A two-dimensional donor in a disc with a magnetic field and a Robin wall: Temple and Lehmann bounds

In effective atomic units, H = ½(−i∇ + A)² − 2/r acts in the 2D continuum region r < 4, with ∂ψ/∂r = 0.25ψ at r = 4. The vector potential A_φ = 0.25r describes a uniform field B = 0.5. States go as e^(imφ). Enclose E, the lowest level with m = −3. Levels are counted within that sector.

Bounds, including intermediate ones, are rounded outwards (lower ones down, upper ones up). Gaps and percentages come from the printed numbers.

If E < ρ ≤ E₂, the second level, then (H − E)(H − ρ) ≥ 0. That gives Temple's E ≥ ⟨H⟩ − variance/(ρ − ⟨H⟩) whenever ⟨H⟩ < ρ. Here ½(m/r + A_φ)² = 4.5/r² − 0.75 + 0.03125r². A polynomial with one node whose local energy Hψ/ψ is proved to exceed 0.48 shows that E₂ does too. Rounding down, take ρ = 0.4.

Put r = 4x and write the radial function as r³ f(x). On 0 < x < 1,
  Hf = [−x f″ − 7f′ − (16 + 24x − 16x³)f]/(32x).
The measure is x⁷ dx, and f needs f′(1) = −2f(1). The first three basis functions are
  f₁ = 3 − 2x,  Hf₁ = −(17/16)/x − 5/4 + (3/2)x + (3/2)x² − x³
  f₂ = 4x − 3x²,  Hf₂ = −(7/8)/x − 1/2 − (3/2)x + (9/4)x² + 2x³ − (3/2)x⁴
  f₃ = 5x² − 4x³,  Hf₃ = −5/2 + (7/8)x − (7/4)x² + 3x³ + (5/2)x⁴ − 2x⁵
i, j | ⟨fᵢ, fⱼ⟩ | ⟨fᵢ, Hfⱼ⟩ | ⟨Hfᵢ, Hfⱼ⟩
1, 1 | 23/120 | −24281/221760 | 108673/1537536
1, 2 | 59/330 | −20353/205920 | 127901/1921920
2, 2 | 37/220 | −31807/360360 | 24547/384384
1, 3 | 1/6 | −64399/720720 | 416827/6589440
2, 3 | 271/1716 | −1033/13104 | 375659/6031872
3, 3 | 163/1092 | −3331/48048 | 6166333/98017920

Alone, f₁ has ⟨H⟩ = −24281/42504 ≈ −0.5713 and variance 0.04242. Subtracting 0.04242/0.9713 ≈ 0.0437 gives E ≥ −0.6150.
The 2×2 secular equation ε² − 0.0392506ε − 0.389032 ≈ 0 has roots −0.60440 and 0.64366 (rounded up), so E ≤ −0.60440. Lehmann's vector, which maximizes the Temple bound, is near
  f = 5f₁ − 3f₂ = 15 − 22x + 9x²,
  Hf = −(43/16)/x − 19/4 + 12x + (3/4)x² − 11x³ + (9/2)x⁴,
with ⟨H⟩ ≈ −0.60160 and variance 0.004756. Subtracting 0.004756/1.002 ≈ 0.00475 gives E ≥ −0.60635.
The 3×3 secular equation ε³ − 2.67445ε² − 0.631382ε + 0.821074 ≈ 0 has roots −0.60572, 0.48494 and 2.7953 (rounded up), so E ≤ −0.60572. Lehmann's vector is near
  f = 29f₁ − 31f₂ + 9f₃ = 87 − 182x + 138x² − 36x³,
  Hf = −(59/16)/x − 173/4 + (783/8)x − 42x² − 64x³ + 69x⁴ − 18x⁵,
with ⟨H⟩ ≈ −0.6056171 and variance 1.883e-4. Subtracting 1.883e-4/1.006 ≈ 0.0001872 gives E ≥ −0.605805.

More polynomials close the gap, which is given relative to Δ = E₂ − E ≈ 1.09:
functions | Ritz upper | Temple with Ritz's vector | Lehmann lower | gap/Δ | seconds
1 | −0.571 | −0.615 | −0.615 | 0.040 | 0.001
2 | −0.6044 | −0.6088 | −0.6063 | 0.0017 | 0.002
3 | −0.605728 | −0.605830 | −0.605801 | 6.7e-5 | 0.003
4 | −0.6057411 | −0.6057429 | −0.6057426 | 1.4e-6 | 0.004
6 | −0.6057412896 | −0.6057412923 | −0.6057412920 | 2.2e-9 | 0.008

At ρ = 0.4, raising the lower bound from −0.605801 to −0.6057412920 closes 82% of the 3-function gap.

Local-energy bounds on the lowest level at five values of m:
m | lower | upper
1 | −0.5705 | −0.5704
0 | −7.9971 | −7.9970
−1 | −1.0705 | −1.0704
−2 | −0.6877 | −0.6876
−3 | −0.6058 | −0.6057
So E lies above the lowest levels of m = 0, −1 and −2, and below every level of m = 1.